The binding threshold of a well with an algebraic tail in three dimensions

(a) A particle in three dimensions has H = −∇² + V with V = gP and P = 1/(1 + r²)² − (5/2)/(1 + r²)⁴ (ħ²/2m = 1). Enclose the coupling g* > 0 above which it has a negative level with angular momentum ℓ = 1.
(b) As in (a), with ℓ = 2.

Bounds are rounded outwards (lower ones down, upper ones up). Gaps and percentages come from the rounded numbers as printed.

(a) Writing ψ = rYf(r), with Y a spherical harmonic, makes f a radial function in 5 dimensions, with ∇²f = f″ + 4f′/r and weight r⁴. Put y = 1/(1 + r²) ∈ (0, 1], so that y′ = −2ry², r² = 1/y − 1 and P = y² − 5y⁴/2. For real W(r), integrating ‖f′ + Wf‖² by parts gives H = A†A + U, with A = d/dr + W and U = V + div W − W², where div W = W′ + 4W/r. As A†A ≥ 0, H ≥ inf U, and a number lies under U if the difference can be written with no negative term. If U ≥ 0 at some g, nothing binds there or at any smaller g.

At g = 46, W = r(2y + 12y²) has
  div W = 6y + 16y² + 48y³ and W² = 4y + 44y² + 96y³ − 144y⁴
  U = 2y + 18y² − 48y³ + 29y⁴ = 29y²(y − 24/29)² + y(2 − 54y/29) ≥ 0
so g* ≥ 46.

Take f = φ = y⁶. Averaging over the normalized φ², ⟨yⁿ⁺¹⟩/⟨yⁿ⟩ = (2n + 19)/(2(n + 12)), so ⟨y⟩ = 19/24, ⟨y²⟩ = 133/208 and ⟨y⁴⟩ = 2185/4992. Then
  kinetic = ⟨144y − 144y²⟩ = 114 − 1197/13 = 285/13
  potential/g = ⟨y² − 5y⁴/2⟩ = 133/208 − 10925/9984 = −4541/9984
so it binds once g > (285/13)/(4541/9984) = 11520/239, and g* ≤ 11520/239 < 48.21.

So 46.00 ≤ g* ≤ 48.21, a gap of 4.6% of g* itself. Numerically (uncertified) g* ≈ 47.618. On the same scale the lower bound misses it by 3.4%, and the upper by 1.2%.

(b) Writing ψ = r²Yf(r), with Y a spherical harmonic, makes f a radial function in 7 dimensions, with ∇²f = f″ + 6f′/r and weight r⁶. For real W(r), integrating ‖f′ + Wf‖² by parts gives H = A†A + U, with A = d/dr + W and U = V + div W − W², where div W = W′ + 6W/r.

At g = 98, W = r(5y + 16y²) has
  div W = 25y + 58y² + 64y³ and W² = 25y + 135y² + 96y³ − 256y⁴
  U = 21y² − 32y³ + 11y⁴ = y²(1 − y)(21 − 11y) ≥ 0
so g* ≥ 98.

Take f = φ = y⁹. Averaging over the normalized φ², ⟨yⁿ⁺¹⟩/⟨yⁿ⟩ = (2n + 29)/(2(n + 18)), so ⟨y⟩ = 29/36, ⟨y²⟩ = 899/1368 and ⟨y⁴⟩ = 9889/21888. Then
  kinetic = ⟨324y − 324y²⟩ = 261 − 8091/38 = 1827/38
  potential/g = ⟨y² − 5y⁴/2⟩ = 899/1368 − 49445/43776 = −20677/43776
so it binds once g > (1827/38)/(20677/43776) = 72576/713, and g* ≤ 72576/713 < 101.8.

So 98.0 ≤ g* ≤ 101.8, a gap of 3.8% of g* itself. Numerically (uncertified) g* ≈ 101.11. On the same scale the lower bound misses it by 3.1%, and the upper by 0.68%.